One electron on the bare nuclei of C₄H₃FN₂O (SMILES O=C(F)c1ncc[nH]1)

The 11 nuclei of C₄H₃FN₂O are fixed by this idealized Z-matrix, in bohr and degrees:
O1
C2 O1 2.3
F3 C2 2.55 O1 117
C4 C2 2.7 O1 125 F3 180
N5 C4 2.5 C2 125 O1 180
C6 N5 2.6 C4 106 C2 180
C7 C6 2.6 N5 111 C4 0
N8 C7 2.6 C6 105 N5 0
H9 C6 2.05 N5 121 C4 180
H10 C7 2.05 C6 132 N5 180
H11 N8 1.9 C4 125 C2 0
One nonrelativistic electron in ℝ³ has H = −½Δ − Σ Zᵢ/rᵢ in atomic units. We enclose the deepest levels of this ion, C₄H₃FN₂O⁵⁷⁺.

Bounds are rounded outwards (lower ones down, upper ones up). Percentages come from the printed numbers.

Near a nucleus Z, the other 10 attract by Φ + U₁ + U₂ + …, where the multipole Uₗ has the angular mean square (Mₗrˡ)²/(2l+1), so M₁ is the field. Its 1s level should be near e = −Z²/2 − Φ. Distances are shown rounded, but all sums use them unrounded.
O1: Φ = 6/2.3 + 9/4.14 + 6/4.44 + 7/6.72 + 6/8.49 + 6/8.02 + 7/5.52 + 1/10.5 + 1/9.61 + 1/5.28 ≈ 10.289, so e ≈ −42.289. The fields, 1.1 from C2, 0.53 from F3, 0.30 from C4, 0.23 from N8 and 6 more, combine to M₁ = 2.27; M₂ = 0.632 and M₃ = 0.226.
C2: Φ = 8/2.3 + 9/2.55 + 6/2.7 + 7/4.61 + 6/6.70 + 6/6.83 + 7/4.72 + 1/8.54 + 1/8.69 + 1/5.30 ≈ 14.426, so e ≈ −32.426. The fields, 1.5 from O1, 1.4 from F3, 0.82 from C4, 0.33 from N5 and 6 more, combine to M₁ = 0.192; M₂ = 0.862 and M₃ = 0.494.
F3: Φ = 8/4.14 + 6/2.55 + 6/4.50 + 7/5.33 + 6/7.86 + 6/8.68 + 7/6.97 + 1/9.36 + 1/10.7 + 1/7.80 ≈ 9.720, so e ≈ −50.220. The fields, 0.92 from C2, 0.47 from O1, 0.30 from C4, 0.25 from N5 and 6 more, combine to M₁ = 2.01; M₂ = 0.497 and M₃ = 0.155.
C4: Φ = 8/4.44 + 6/2.7 + 9/4.50 + 7/2.5 + 6/4.07 + 6/4.22 + 7/2.63 + 1/6.02 + 1/6.18 + 1/4.03 ≈ 14.961, so e ≈ −32.961. The fields, 1.1 from N5, 1.0 from N8, 0.82 from C2, 0.44 from F3 and 6 more, combine to M₁ = 0.377; M₂ = 0.792 and M₃ = 0.330.
N5: Φ = 8/6.72 + 6/4.61 + 9/5.33 + 6/2.5 + 6/2.6 + 6/4.29 + 7/4.21 + 1/4.06 + 1/6.30 + 1/6.02 ≈ 12.521, so e ≈ −37.021. The fields, 0.96 from C4, 0.89 from C6, 0.40 from N8, 0.33 from C7 and 6 more, combine to M₁ = 2.00; M₂ = 0.560 and M₃ = 0.233.
C6: Φ = 8/8.49 + 6/6.70 + 9/7.86 + 6/4.07 + 7/2.6 + 6/2.6 + 7/4.13 + 1/2.05 + 1/4.25 + 1/5.98 ≈ 12.042, so e ≈ −30.042. The fields, 1.0 from N5, 0.89 from C7, 0.41 from N8, 0.36 from C4 and 6 more, combine to M₁ = 1.97; M₂ = 0.560 and M₃ = 0.262.
C7: Φ = 8/8.02 + 6/6.83 + 9/8.68 + 6/4.22 + 7/4.29 + 6/2.6 + 7/2.6 + 1/4.19 + 1/2.05 + 1/4.04 ≈ 11.942, so e ≈ −29.942. The fields, 1.0 from N8, 0.89 from C6, 0.38 from N5, 0.34 from C4 and 6 more, combine to M₁ = 2.00; M₂ = 0.556 and M₃ = 0.256.
N8: Φ = 8/5.52 + 6/4.72 + 9/6.97 + 6/2.63 + 7/4.21 + 6/4.13 + 6/2.6 + 1/6.13 + 1/4.09 + 1/1.9 ≈ 12.658, so e ≈ −37.158. The fields, 0.89 from C7, 0.87 from C4, 0.40 from N5, 0.35 from C6 and 6 more, combine to M₁ = 1.67; M₂ = 0.575 and M₃ = 0.248.

Cutting space into disjoint balls and their exterior, with Neumann conditions, lowers every level. For a nucleus alone in a ball of radius d, the slopes of hydrogen's regular s and p solutions at Zd give floors, in units of Z²: F (d = 1.1) has its first two levels above −0.501×81 and −0.142×81; O (d = 0.7) has its first two levels above −0.503×64 and −0.181×64; N (d = 0.8) has its first two levels above −0.503×49 and −0.181×49; C (d = 0.8) has its first two levels above −0.509×36 and −0.193×36; H (d = 0.5) has no level under −3.056. In C4's ball the others attract by at most Σ Z/(distance − 0.8) ≈ 8/3.64 + 6/1.9 + 9/3.70 + 7/1.7 + 6/3.27 + 6/3.42 + 7/1.83 + 1/5.22 + 1/5.38 + 1/3.23, which rounds up to 20.1. The exterior's potential is harmonic, so it is lowest on some ball's surface. For each ball, here are that attraction, the floors under its first two levels, and the floor under the potential on its surface.
ball | others | first | second | surface
O1 | 12.7 | −44.9 | −24.3 | −24.2
C2 | 19.8 | −38.2 | −26.8 | −27.3
F3 | 13.5 | −54.1 | −25.1 | −21.7
C4 | 20.1 | −38.5 | −27.1 | −27.6
N5 | 16.3 | −41.0 | −25.2 | −25.1
C6 | 15.8 | −34.2 | −22.8 | −23.3
C7 | 15.7 | −34.1 | −22.7 | −23.2
N8 | 16.6 | −41.3 | −25.5 | −25.4
H11 (the worst H) | 15.3 | −18.4 | – | −17.3
So at most 8 levels lie under ρ = −27.6, set by C4's surface, and the ground energy is at least −54.1, against −1682 for the united atom.

With that count, Temple's lower bound lies about σ²/(−27.6 − e) under the energy of a trial function with variance σ². A plain 1s has σ² ≈ M₁²/Z² + 9M₂²/2Z⁴ + 45M₃²/Z⁶. The factor 1 + Σ Uₗ(1/(lZ²) + r/((l+1)Z)), over l ≤ L, cancels those multipoles and gains about 9M₁²/4Z⁴ + 15M₂²/2Z⁶ + 525M₃²/8Z⁸.
O1: σ² ≈ 2.27²/64 + 0.632²/910 + 0.226²/5825 ≈ 0.081, and with every remainder bounded it is at most 0.082, costing 0.082/14.7 = 0.0056. Polarizing gains 0.0028 + 1.1×10⁻⁵ + 2.0×10⁻⁷, and leaves σ² ≤ 0.00072, 7.8×10⁻⁵, 6.4×10⁻⁵ for L = 1, 2, 3.
C2: σ² ≈ 0.192²/36 + 0.862²/288 + 0.494²/1037 ≈ 0.0038, and with every remainder bounded it is at most 0.0041, costing 0.0041/4.83 = 0.00085. Polarizing gains 6.4×10⁻⁵ + 0.00012 + 9.5×10⁻⁶, and leaves σ² ≤ 0.0030, 0.00031, 3.2×10⁻⁵ for L = 1, 2, 3.
F3: σ² ≈ 2.01²/81 + 0.497²/1458 + 0.155²/11810 ≈ 0.050, and with every remainder bounded it is at most 0.051, costing 0.051/22.6 = 0.0023. Polarizing gains 0.0014 + 3.5×10⁻⁶ + 3.7×10⁻⁸, and leaves σ² ≤ 0.00025, 1.8×10⁻⁵, 1.5×10⁻⁵ for L = 1, 2, 3.
C4: σ² ≈ 0.377²/36 + 0.792²/288 + 0.330²/1037 ≈ 0.0062, and with every remainder bounded it is at most 0.0064, costing 0.0064/5.36 = 0.0012. Polarizing gains 0.00025 + 0.00010 + 4.3×10⁻⁶, and leaves σ² ≤ 0.0024, 0.00014, 1.6×10⁻⁵ for L = 1, 2, 3.
N5: σ² ≈ 2.00²/49 + 0.560²/534 + 0.233²/2614 ≈ 0.082, and with every remainder bounded it is at most 0.082, costing 0.082/9.42 = 0.0087. Polarizing gains 0.0037 + 2.0×10⁻⁵ + 6.2×10⁻⁷, and leaves σ² ≤ 0.00084, 0.00014, 0.00011 for L = 1, 2, 3.
C6: σ² ≈ 1.97²/36 + 0.560²/288 + 0.262²/1037 ≈ 0.11, and with every remainder bounded it is at most 0.11, costing 0.11/2.44 = 0.045. Polarizing gains 0.0067 + 5.0×10⁻⁵ + 2.7×10⁻⁶, and leaves σ² ≤ 0.0021, 0.00048, 0.00039 for L = 1, 2, 3.
C7: σ² ≈ 2.00²/36 + 0.556²/288 + 0.256²/1037 ≈ 0.11, and with every remainder bounded it is at most 0.12, costing 0.12/2.34 = 0.051. Polarizing gains 0.0069 + 5.0×10⁻⁵ + 2.6×10⁻⁶, and leaves σ² ≤ 0.0021, 0.00050, 0.00042 for L = 1, 2, 3.
N8: σ² ≈ 1.67²/49 + 0.575²/534 + 0.248²/2614 ≈ 0.058, and with every remainder bounded it is at most 0.058, costing 0.058/9.56 = 0.0061. Polarizing gains 0.0026 + 2.1×10⁻⁵ + 7.0×10⁻⁷, and leaves σ² ≤ 0.00083, 8.6×10⁻⁵, 5.8×10⁻⁵ for L = 1, 2, 3.

Lehmann's method treats the 8 functions together: if (H−λ)(H−ρ) is negative on the span of m of them, m levels lie between λ and ρ. Terms between sites are bounded by Cauchy–Schwarz. This and Ritz's upper bounds take 1.1 s of interval arithmetic. The table has each level's enclosure without polarization, its widths before rounding as L grows, and the best enclosure.
level | near | L=0 | widths at L=1, 2, 3 | best | width/Φ
1 | F3 | [−50.2219, −50.2196] | 1×10⁻⁵, 7×10⁻⁷, 6×10⁻⁷ | [−50.2210198, −50.2210192] | 6×10⁻⁶%
2 | O1 | [−42.2942, −42.2886] | 5×10⁻⁵, 5×10⁻⁶, 4×10⁻⁶ | [−42.291522, −42.291517] | 5×10⁻⁵%
3 | N8 | [−37.1636, −37.1575] | 9×10⁻⁵, 8×10⁻⁶, 5×10⁻⁶ | [−37.160154, −37.160148] | 5×10⁻⁵%
4 | N5 | [−37.0301, −37.0212] | 9×10⁻⁵, 1×10⁻⁵, 1×10⁻⁵ | [−37.02507, −37.02505] | 0.0002%
5 | C4 | [−32.9622, −32.9609] | 0.0005, 3×10⁻⁵, 5×10⁻⁶ | [−32.961314, −32.961309] | 3×10⁻⁵%
6 | C2 | [−32.42674, −32.42589] | 0.0006, 7×10⁻⁵, 9×10⁻⁶ | [−32.426100, −32.426089] | 8×10⁻⁵%
7 | C6 | [−30.088, −30.042] | 0.0008, 0.0002, 0.0002 | [−30.0494, −30.0492] | 0.002%
8 | C7 | [−29.991, −29.941] | 0.0009, 0.0002, 0.0002 | [−29.9492, −29.9490] | 0.002%

The N levels spread over at least 0.135, from N8 up to N5. The C levels spread over at least 3.01, from C4 up to C7. To more digits C7's e is in [−29.9419916, −29.9419915], so level 8 lies between 0.00700 and 0.00721 below it. The balls' −54.1 was 7.7% too low.